# Decoupling the two spins with squares of Cholesky vectors: one O–O σ bond and two lone pairs of dimethyl peroxide with its C1–O2–O3–C4 dihedral at 180°

Dimethyl peroxide (C₂H₆O₂, SMILES COOC, with its heavy atoms numbered from the left), turned about its O2–O3 bond so that the dihedral C1–O2–O3–C4 is 180° (from 113°). Bond lengths in Å: O2–O3 1.42. We keep 6 electrons in 4 localized RHF/6-31G orbitals, and freeze the other 28. Filled in the mean field: 1 = sp(O2), 2 = sp(O3), 3 = σ(O2–O3). Empty: 4 = σ*(O2–O3). The exchange integrals (pq|pq) listed below are rounded up, to keep the repulsion positive.

H = Σ h_pq E_pq + ½ Σ (pq|rs) (E_pq E_rs − δ_qr E_ps), where E_pq = a†_p↑ a_q↑ + a†_p↓ a_q↓. It is defined by these rounded integrals, in units of 5 millihartree, with h_pq = h_qp and (pq|rs) = (qp|rs) = (rs|pq). Any others are zero.
h11 = −677, h22 = −677, h33 = −732, h44 = −596, h12 = 10, h13 = −52, h14 = −33, h23 = −52, h24 = 33
(11|11) = 181, (11|22) = 58, (11|33) = 109, (11|44) = 115, (22|22) = 181, (22|33) = 109, (22|44) = 115, (33|33) = 143, (33|44) = 139, (44|44) = 144
(12|12) = 1, (13|13) = 9, (14|14) = 12, (23|23) = 9, (24|24) = 12, (34|34) = 46
(11|13) = 1, (11|14) = −4, (11|24) = −9, (11|34) = 39, (22|14) = 9, (22|23) = 1, (22|24) = 4, (22|34) = −39, (33|12) = −2, (33|13) = 8, (33|14) = 12, (33|23) = 8, (33|24) = −12, (44|12) = −2, (44|13) = 5, (44|14) = 9, (44|23) = 5, (44|24) = −9
(12|13) = −1, (12|14) = −1, (12|23) = −1, (12|24) = 1, (13|14) = 9, (13|24) = −1, (13|34) = 3, (14|23) = 1, (14|24) = −1, (14|34) = −3, (23|24) = −9, (23|34) = −3, (24|34) = −3

Proved bounds are rounded outwards, and the gaps between them come from the printed numbers. Means, estimates and other approximate numbers below are rounded one at a time, so a list of them can miss its exact total in the last digit, and one that shows as zero may just be small. The bounds and gains that are used to compare choices come from unrounded coefficients, so a proof with rounded ones can differ from them. Choices that are combined are tuned again together, so their gains do not simply add.

The aim is to bound the lowest energy E of 6 electrons from below. Every level has a state with three electrons of each spin. One spin then has 4 states, against 16 for both together. So the plan is to pay for the repulsion between opposite spins with squares, and to solve what is left for each spin exactly.

## A trial state

H is small enough to diagonalize numerically, so we use the ground state and its energy to choose a short trial state, allowing up to seven configurations and 26 determinants in all. For an upper bound, mix these configurations, where |2↑↓2⟩ means a†_1↑ a†_1↓ a†_2↑ a†_3↓ a†_4↑ a†_4↓ acting on the vacuum, and so on:
φ1 = |2220⟩
φ2 = |2202⟩
φ3 = |2↑↓2⟩ − |2↓↑2⟩ + |↑2↓2⟩ − |↓2↑2⟩
φ4 = |2022⟩ + |0222⟩
The determinant |2220⟩ has the energy −2·677 − 2·677 − 2·732 + 181 + 181 + 143 + 4·58 + 4·109 + 4·109 − 2·1 − 2·9 − 2·9 = −2601. By the Slater–Condon rules, the lower triangle of ⟨φi|H + 2601|φj⟩ is
φ1: 0
φ2: 46, 309
φ3: 12, −148, 1176
φ4: 24, 18, −116, 756
Take ψ = 100 φ1 − 16 φ2 − 3 φ3 − 3 φ4. Then ⟨ψ|H + 2601|ψ⟩ = −86876 and ⟨ψ|ψ⟩ = 10310, so E ≤ −2601 − 86876/10310 ≤ −2609.42.

## The repulsion between the spins

For one spin, let δn1 be the occupation of orbital 1 less its value in φ1, let T12 = a†_1 a_2 + a†_2 a_1, and so on, and let X_pq be δn_p for p = q and T_pq for p < q. Then
H = −1057 + H↑ + H↓ + C, with C = Σ (pq|rs) X_pq↑ X_rs↓.
Here H↑ has all the terms that act only on up electrons, along with the mean field of the down electrons in φ1, and likewise H↓. Eliminate δn4, since the δn add up to zero, and factorize C by Cholesky's method, each time taking the largest remaining diagonal element among the T that excite φ1. With the vectors rounded, and their weights lowered to keep the rest positive,
C = 45.5 L1↑ L1↓ + 11.7 L2↑ L2↓ + 11.5 L3↑ L3↓ + C′
L1 = T34 + 0.85 δn1 − 0.85 δn2 + 0.07 T13 − 0.07 T14 − 0.07 T23 − 0.07 T24
L2 = T14 − 0.87 δn1 − 0.23 δn2 + 0.25 δn3 − 0.08 T12 + 0.78 T13 + 0.07 T23 − 0.1 T24 + 0.02 T34
L3 = T24 + 0.14 δn1 + 0.86 δn2 − 0.23 δn3 + 0.08 T12 + 0.01 T13 − 0.78 T23 + 0.02 T34
Exact elimination shows that the matrix of C′ is positive too, so C′ is a sum of more such terms.

## The plain squares

The square (L↑ + L↓)² shows that L↑ L↓ ≥ −½ L↑² − ½ L↓². Using this for every term cancels the repulsion within each spin too, and leaves each spin the one-electron operator
F = −807 − 82.5 δn1 − 82.5 δn2 − 113.5 δn3 + 35 δn4 + 6.5 T12 − 36.5 T13 − 3.5 T14 − 36.5 T23 + 3.5 T24
Its lowest eigenvalue, rounded down and checked in exact arithmetic, gives Onsager's bound, E ≥ −1057 − 2·807.2 = −2671.4, which is about 61.98 below the upper bound. In φ1, each T_ia from a filled to an empty orbital has ⟨T_ia²⟩ = 1, so these squares have the mean Σ (ia|ia) = 12 + 12 + 46 = 70.

## Squares that nearly vanish

Let A be the anti-Hermitian partner of L, with a†_i a_a − a†_a a_i in place of each such T_ia, and no other terms. Then L + A annihilates φ1. For any w > 0 and any y,
w |L↑ + y A↑ + L↓/4w|² = ½ L↑ L↓ + w |L↑ + y A↑|² + L↓²/16w,
where |B|² = B†B, and the same square with the spins exchanged pays for the other half. The plain square has w = ¼ and y = 0. With y near 1, a larger w lowers φ1 less, but lowers the state that L excites more. Suppose that L has the weight K, and that the state excited by its first T lies Δ above φ1 in F. If nothing else mattered, the best values would be w = √(Δ² + K²)/4K and y = Δ/√(Δ² + K²), and would raise the bound by K + Δ − √(Δ² + K²).

That estimate takes each vector alone, and ignores all other states and terms. The last column is what each really adds to those above it, with every w and y tuned (computed, not proved).

| vector | K | Δ | estimated w | estimated gain | computed gain |
| --- | --- | --- | --- | --- | --- |
| L1 | 45.5 | 148.5 | 0.9 | 38.69 | 36.40 |
| L2 | 11.7 | 117.5 | 2.5 | 11.12 | 4.99 |
| L3 | 11.5 | 117.5 | 2.6 | 10.94 | 10.71 |

Treat L1, L2 and L3, and keep the plain squares for the rest. Each spin is then left with the matrix F − Σ K (w |L + y A|² + L²/16w − ½ L²). Rounding can spoil the best w and y, so for a proof we tune them three times, with different safety margins, and keep the best rounded set.
Tuning gives (w, y) = (0.49, 0.87) for L1, (w, y) = (0.58, 0.96) for L2 and (w, y) = (0.57, 0.96) for L3. With one spin's occupations written in a row, the diagonal elements of its matrix are then about
1110: −781.2, 1101: −722.4, 1011: −717.5, 0111: −718.2
Its lowest eigenvector has a weight of about 0.98 on the mean field, and its lowest eigenvalue is at least −781.17. So E ≥ −1057 − 2·781.17 = −2619.34.

The lower bound is at most 9.92 below the upper bound. Evaluating each nonnegative part in ψ shows where that slack lies.

| part | slack |
| --- | --- |
| the squares for L1 | 2.06 |
| the squares for L2 | 2.42 |
| the squares for L3 | 2.40 |
| the plain squares for the rest of C | 1.29 |
| each spin's matrix, above its lowest eigenvalue | 1.74 |
| rounding of the total and of the rows above | 0.01 |

We also tried measuring each X in the squares from a new centre, found by a numerical search. A proof with the new centres raises the bound by only about 0.20, so keep the simpler one.

## Result

So −2619.34 ≤ E ≤ −2609.42 is proved for this Hamiltonian. The window is 9.92 wide (about 50 millihartree), against the 8.42 by which the upper bound lies below the mean-field determinant. Diagonalizing in floating point gives E ≈ −2609.45, which isn't part of the proof.

# The same method for one O–O σ bond and two lone pairs of dimethyl peroxide with its C1–O2–O3–C4 dihedral at 60°

Dimethyl peroxide (C₂H₆O₂, SMILES COOC, with its heavy atoms numbered from the left), turned about its O2–O3 bond so that the dihedral C1–O2–O3–C4 is 60° (from 113°). Bond lengths in Å: O2–O3 1.42. We keep 6 electrons in 4 localized RHF/6-31G orbitals, and freeze the other 28. Filled in the mean field: 1 = sp(O2), 2 = sp(O3), 3 = σ(O2–O3). Empty: 4 = σ*(O2–O3). The exchange integrals (pq|pq) listed below are rounded up, to keep the repulsion positive.

H = Σ h_pq E_pq + ½ Σ (pq|rs) (E_pq E_rs − δ_qr E_ps), where E_pq = a†_p↑ a_q↑ + a†_p↓ a_q↓. It is defined by these rounded integrals, in units of 5 millihartree, with h_pq = h_qp and (pq|rs) = (qp|rs) = (rs|pq). Any others are zero.
h11 = −684, h22 = −684, h33 = −732, h44 = −597, h13 = −56, h14 = −35, h23 = −56, h24 = 35
(11|11) = 182, (11|22) = 60, (11|33) = 109, (11|44) = 115, (22|22) = 182, (22|33) = 109, (22|44) = 115, (33|33) = 143, (33|44) = 139, (44|44) = 144
(12|12) = 1, (13|13) = 9, (14|14) = 12, (23|23) = 9, (24|24) = 12, (34|34) = 46
(11|12) = −1, (11|13) = 1, (11|14) = −4, (11|23) = 2, (11|24) = −9, (11|34) = 39, (22|12) = −1, (22|13) = 2, (22|14) = 9, (22|23) = 1, (22|24) = 4, (22|34) = −39, (33|12) = −2, (33|13) = 9, (33|14) = 12, (33|23) = 9, (33|24) = −12, (44|12) = −2, (44|13) = 6, (44|14) = 9, (44|23) = 6, (44|24) = −9
(12|13) = −1, (12|14) = −1, (12|23) = −1, (12|24) = 1, (13|14) = 9, (13|23) = 1, (13|24) = −1, (13|34) = 3, (14|23) = 1, (14|24) = −1, (14|34) = −2, (23|24) = −9, (23|34) = −3, (24|34) = −2

The aim is to bound the lowest energy E of 6 electrons from below. Every level has a state with three electrons of each spin. One spin then has 4 states, against 16 for both together.

## A trial state

H is small enough to diagonalize numerically, so we use the ground state and its energy to choose a short trial state, allowing up to seven configurations and 26 determinants in all. For an upper bound, mix these configurations, where |↑2↓2⟩ means a†_1↑ a†_2↑ a†_2↓ a†_3↓ a†_4↑ a†_4↓ acting on the vacuum, and so on:
φ1 = |2220⟩
φ2 = |2202⟩
φ3 = |2↑↓2⟩ − |2↓↑2⟩ + |↑2↓2⟩ − |↓2↑2⟩
φ4 = |2022⟩ + |0222⟩
The determinant |2220⟩ has the energy −2·684 − 2·684 − 2·732 + 182 + 182 + 143 + 4·60 + 4·109 + 4·109 − 2·1 − 2·9 − 2·9 = −2619. By the Slater–Condon rules, the lower triangle of ⟨φi|H + 2619|φj⟩ is
φ1: 0
φ2: 46, 307
φ3: 8, −144, 1232
φ4: 24, 18, −108, 762
Take ψ = 100 φ1 − 16 φ2 − 3 φ3 − 3 φ4. Then ⟨ψ|H + 2619|ψ⟩ = −83902 and ⟨ψ|ψ⟩ = 10310, so E ≤ −2619 − 83902/10310 ≤ −2627.13.

## The repulsion between the spins

For one spin, let δn1 be the occupation of orbital 1 less its value in φ1, let T12 = a†_1 a_2 + a†_2 a_1, and so on, and let X_pq be δn_p for p = q and T_pq for p < q. Then
H = −1063 + H↑ + H↓ + C, with C = Σ (pq|rs) X_pq↑ X_rs↓.
Eliminate δn4, since the δn add up to zero, and factorize C by Cholesky's method, each time taking the largest remaining diagonal element among the T that excite φ1. With the vectors rounded, and their weights lowered to keep the rest positive,
C = 45.7 L1↑ L1↓ + 11.8 L2↑ L2↓ + 11.7 L3↑ L3↓ + C′
L1 = T34 + 0.85 δn1 − 0.85 δn2 + 0.07 T13 − 0.04 T14 − 0.07 T23 − 0.04 T24
L2 = T14 − 0.96 δn1 − 0.13 δn2 + 0.25 δn3 − 0.08 T12 + 0.77 T13 + 0.07 T23 − 0.09 T24 − 0.01 T34
L3 = T24 + 0.05 δn1 + 0.96 δn2 − 0.23 δn3 + 0.08 T12 − 0.77 T23 − 0.02 T34
Exact elimination shows that the matrix of C′ is positive too, so C′ is a sum of more such terms.

## The plain squares

The square (L↑ + L↓)² shows that L↑ L↓ ≥ −½ L↑² − ½ L↓². Using this for every term cancels the repulsion within each spin too, and leaves each spin the one-electron operator
F = −813 − 84 δn1 − 84 δn2 − 113.5 δn3 + 34 δn4 − 7 T12 − 35.5 T13 − 5.5 T14 − 35.5 T23 + 5.5 T24
Its lowest eigenvalue, rounded down and checked in exact arithmetic, gives Onsager's bound, E ≥ −1063 − 2·813.55 = −2690.1, which is about 62.97 below the upper bound. In φ1, each T_ia from a filled to an empty orbital has ⟨T_ia²⟩ = 1, so these squares have the mean Σ (ia|ia) = 12 + 12 + 46 = 70.

## Squares that nearly vanish

The last column is what each really adds to those above it, with every w and y tuned (computed, not proved).

| vector | K | Δ | estimated w | estimated gain | computed gain |
| --- | --- | --- | --- | --- | --- |
| L1 | 45.7 | 147.5 | 0.8 | 38.78 | 36.56 |
| L2 | 11.8 | 118 | 2.5 | 11.21 | 6.36 |
| L3 | 11.7 | 118 | 2.5 | 11.12 | 11.26 |

Treat L1, L2 and L3, and keep the plain squares for the rest.
Tuning gives (w, y) = (0.53, 0.89) for L1, (w, y) = (0.63, 0.99) for L2 and (w, y) = (0.62, 0.99) for L3. With one spin's occupations written in a row, the diagonal elements of its matrix are then about
1110: −786.3, 1101: −738.1, 1011: −728.3, 0111: −728.9
Its lowest eigenvector has a weight of about 1.00 on the mean field, and its lowest eigenvalue is at least −786.49. So E ≥ −1063 − 2·786.49 = −2635.98.

The lower bound is at most 8.85 below the upper bound.

| part | slack |
| --- | --- |
| the squares for L1 | 1.62 |
| the squares for L2 | 2.25 |
| the squares for L3 | 2.24 |
| the plain squares for the rest of C | 1.19 |
| each spin's matrix, above its lowest eigenvalue | 1.54 |
| rounding of the total and of the rows above | 0.01 |

We also tried measuring each X in the squares from a new centre, found by a numerical search. A proof with the new centres raises the bound by only about 0.50, so keep the simpler one.

## Result

So −2635.98 ≤ E ≤ −2627.13 is proved for this Hamiltonian. The window is 8.85 wide (about 44 millihartree), against the 8.13 by which the upper bound lies below the mean-field determinant. Diagonalizing in floating point gives E ≈ −2627.27, which isn't part of the proof.

# The same method for one C=N bond and one lone pair of the molecule NC=NN with its N1–C–N3–N4 dihedral at 0°

The molecule CH₅N₃ (SMILES NC=NN, with its heavy atoms numbered from the left), turned about its C–N3 bond so that the dihedral N1–C–N3–N4 is 0° (from 7°). Bond lengths in Å: C–N3 1.26. We keep 6 electrons in 5 localized RHF/6-31G orbitals, and freeze the other 26. Filled in the mean field: 1 = σ(C–N3), 2 = sp(N3), 3 = π(C–N3). Empty: 4 = π*(C–N3), 5 = σ*(C–N3). The exchange integrals (pq|pq) listed below are rounded up, to keep the repulsion positive.

H = Σ h_pq E_pq + ½ Σ (pq|rs) (E_pq E_rs − δ_qr E_ps), where E_pq = a†_p↑ a_q↑ + a†_p↓ a_q↓. It is defined by these rounded integrals, in millihartree, with h_pq = h_qp and (pq|rs) = (qp|rs) = (rs|pq). Any others are zero.
h11 = −3992, h22 = −3249, h33 = −2978, h44 = −2492, h55 = −2490, h12 = −156, h13 = 2, h14 = 6, h15 = 370, h23 = 1, h24 = −4, h25 = 81, h34 = 404, h35 = −4, h45 = −11
(11|11) = 828, (11|22) = 524, (11|33) = 572, (11|44) = 542, (11|55) = 735, (22|22) = 763, (22|33) = 491, (22|44) = 457, (22|55) = 522, (33|33) = 512, (33|44) = 492, (33|55) = 546, (44|44) = 509, (44|55) = 544, (55|55) = 709
(12|12) = 30, (13|13) = 71, (14|14) = 27, (15|15) = 164, (23|23) = 41, (24|24) = 38, (25|25) = 33, (34|34) = 149, (35|35) = 31, (45|45) = 42
(11|12) = −12, (11|13) = −1, (11|14) = −2, (11|15) = −55, (11|23) = −1, (11|24) = 1, (11|25) = −43, (11|34) = −40, (11|35) = 1, (11|45) = 2, (22|12) = 40, (22|13) = −1, (22|14) = −1, (22|15) = −125, (22|24) = 1, (22|25) = 13, (22|34) = −158, (22|35) = 1, (22|45) = 2, (33|12) = 7, (33|15) = −41, (33|23) = −1, (33|25) = −20, (33|34) = −49, (33|35) = 1, (33|45) = 2, (44|12) = −1, (44|13) = 1, (44|14) = −1, (44|15) = −10, (44|25) = −21, (44|34) = −8, (44|45) = 1, (55|12) = −9, (55|14) = −2, (55|15) = −39, (55|24) = 1, (55|25) = −34, (55|34) = −26, (55|35) = 1, (55|45) = 2
(12|14) = 1, (12|15) = −22, (12|25) = −14, (12|34) = −21, (13|14) = −6, (13|15) = 1, (13|23) = 22, (13|24) = −28, (13|34) = 2, (13|35) = −4, (13|45) = 49, (14|15) = 1, (14|23) = −16, (14|24) = 10, (14|34) = 1, (14|35) = 28, (15|25) = −16, (15|34) = 119, (15|45) = −2, (23|24) = −37, (23|35) = −12, (23|45) = 11, (24|34) = −1, (24|35) = 6, (24|45) = −18, (25|34) = −18, (34|45) = −1, (35|45) = 1

The aim is to bound the lowest energy E of 6 electrons from below. Every level has a state with three electrons of each spin. One spin then has 10 states, against 100 for both together.

## A trial state

H is small enough to diagonalize numerically, so we use the ground state and its energy to choose a short trial state, allowing up to seven configurations and 26 determinants in all. For an upper bound, mix these configurations, where |↑2↓↑↓⟩ means a†_1↑ a†_2↑ a†_2↓ a†_3↓ a†_4↑ a†_5↓ acting on the vacuum, and so on:
φ1 = |22200⟩
φ2 = |22020⟩
φ3 = |↑2↑↓↓⟩ − 2|↑2↓↑↓⟩ + |↑2↓↓↑⟩ + |↓2↑↑↓⟩ − 2|↓2↑↓↑⟩ + |↓2↓↑↑⟩
φ4 = |02202⟩
φ5 = |2↑↑↓↓⟩ − |2↑↓↑↓⟩ − |2↓↑↓↑⟩ + |2↓↓↑↑⟩
φ6 = |20220⟩
φ7 = |02022⟩
The determinant |22200⟩ has the energy −2·3992 − 2·3249 − 2·2978 + 828 + 763 + 512 + 4·524 + 4·572 + 4·491 − 2·30 − 2·71 − 2·41 = −12271. By the Slater–Condon rules, the lower triangle of ⟨φi|H + 12271|φj⟩ is
φ1: 0
φ2: 149, 807
φ3: 714, 420, 24192
φ4: 164, 0, 420, 2847
φ5: −84, −94, 726, 0, 6072
φ6: 38, 41, 0, 0, −34, 1126
φ7: 0, 164, 714, 149, 0, 0, 3656
Take ψ = 200 φ1 − 32 φ2 − 5 φ3 − 11 φ4 + 3 φ5 − 5 φ6 + 3 φ7. Then ⟨ψ|H + 12271|ψ⟩ = −2213977 and ⟨ψ|ψ⟩ = 41515, so E ≤ −12271 − 2213977/41515 ≤ −12324.3.

## The repulsion between the spins

For one spin, let δn1 be the occupation of orbital 1 less its value in φ1, let T12 = a†_1 a_2 + a†_2 a_1, and so on, and let X_pq be δn_p for p = q and T_pq for p < q. Then
H = −5277 + H↑ + H↓ + C, with C = Σ (pq|rs) X_pq↑ X_rs↓.
Eliminate δn5, since the δn add up to zero, and factorize C by Cholesky's method, each time taking the largest remaining diagonal element among the T that excite φ1. With the vectors rounded, and their weights lowered to keep the rest positive,
C = 162 L1↑ L1↓ + 62 L2↑ L2↓ + 37 L3↑ L3↓ + 30 L4↑ L4↓ + 29 L5↑ L5↓ + 2 L6↑ L6↓ + C′
L1 = T15 − 0.1 δn1 − 0.52 δn2 − 0.01 δn3 + 0.18 δn4 − 0.13 T12 + 0.01 T13 + 0.01 T14 − 0.1 T25 + 0.73 T34 − 0.01 T45
L2 = T34 − 0.03 δn1 − 1.13 δn2 − 0.35 δn3 − 0.05 δn4 − 0.09 T12 + 0.01 T13 + 0.01 T15 − 0.02 T24 − 0.1 T25
L3 = T24 − 0.04 δn2 − 0.04 δn3 − 0.03 δn4 − 0.74 T13 + 0.26 T14 − 0.97 T23 + 0.01 T34 + 0.16 T35 − 0.47 T45
L4 = T25 − 0.35 δn1 + 1.03 δn2 + 0.38 δn3 + 0.51 δn4 − 0.54 T12 + 0.01 T13 + 0.01 T14 + 0.01 T15 − 0.01 T45
L5 = T35 + 0.01 δn2 + 0.01 δn3 − 0.03 δn4 + 0.01 T13 + 0.88 T14 − 0.21 T23 + 0.13 T45
L6 = T14 + 0.13 δn1 + 0.82 δn2 + δn3 + 0.8 δn4 + 0.68 T12 + 0.42 T13 − 0.31 T15 − 0.65 T23 + 0.19 T24 − 0.07 T25 − 0.14 T34 + 0.47 T35 + 0.6 T45
Exact elimination shows that the matrix of C′ is positive too, so C′ is a sum of more such terms.

## The plain squares

The square (L↑ + L↓)² shows that L↑ L↓ ≥ −½ L↑² − ½ L↓². Using this for every term cancels the repulsion within each spin too, and leaves each spin the one-electron operator
F = −3718 − 704 δn1 − 145.5 δn2 − 230 δn3 + 107.5 δn4 + 626.5 δn5 − 108 T12 − 2 T13 + 1.5 T14 − 16 T15 − 2 T23 − T24 + 17.5 T25 − 40.5 T34 + T35 − T45
Its lowest eigenvalue, rounded down and checked in exact arithmetic, gives Onsager's bound, E ≥ −5277 − 2·3723.5 = −12724, which is about 399.7 below the upper bound. In φ1, each T_ia from a filled to an empty orbital has ⟨T_ia²⟩ = 1, so these squares have the mean Σ (ia|ia) = 27 + 164 + 38 + 33 + 149 + 31 = 442.

## Squares that nearly vanish

The last column is what each really adds to those above it, with every w and y tuned (computed, not proved).

| vector | K | Δ | estimated w | estimated gain | computed gain |
| --- | --- | --- | --- | --- | --- |
| L1 | 162 | 1330.5 | 2.1 | 152.2 | 179.2 |
| L2 | 62 | 337.5 | 1.4 | 56.4 | 33.0 |
| L3 | 37 | 253 | 1.7 | 34.3 | 52.3 |
| L4 | 30 | 772 | 6.4 | 29.4 | 26.4 |
| L5 | 29 | 856.5 | 7.4 | 28.5 | 47.7 |
| L6 | 2 | 811.5 | 101.4 | 2.0 | 1.6 |

Treat L1, L2, L3, L4 and L5, and keep the plain squares for the rest.
Tuning gives (w, y) = (0.56, 0.86) for L1, (w, y) = (0.41, 0.84) for L2, (w, y) = (0.64, 1.22) for L3, (w, y) = (1.06, 1.01) for L4 and (w, y) = (2.3, 1.08) for L5. With one spin's occupations written in a row, the lowest diagonal elements of its matrix are then about
11100: −3551, 11010: −3524, 10110: −3535, 01110: −3128, 11001: −3135, 10101: −3051, 10011: −3352, 01011: −3020
Its lowest eigenvector has a weight of about 0.83 on the mean field, and its lowest eigenvalue is at least −3554.2. So E ≥ −5277 − 2·3554.2 = −12385.4.

The lower bound is at most 61.1 below the upper bound.

| part | slack |
| --- | --- |
| the squares for L1 | 15.1 |
| the squares for L2 | 6.3 |
| the squares for L3 | 10.9 |
| the squares for L4 | 4.0 |
| the squares for L5 | 1.6 |
| the plain squares for the rest of C | 10.6 |
| each spin's matrix, above its lowest eigenvalue | 12.5 |
| rounding of the total and of the rows above | 0.1 |

We also tried measuring each X in the squares from a new centre, found by a numerical search. It was still not worth treating any other vector. A proof with the new centres raises the bound by only about 7.8, so keep the simpler one.

## Result

So −12385.4 ≤ E ≤ −12324.3 is proved for this Hamiltonian. The window is 61.1 millihartree wide, against the 53.3 by which the upper bound lies below the mean-field determinant. Diagonalizing in floating point gives E ≈ −12326.3, which isn't part of the proof.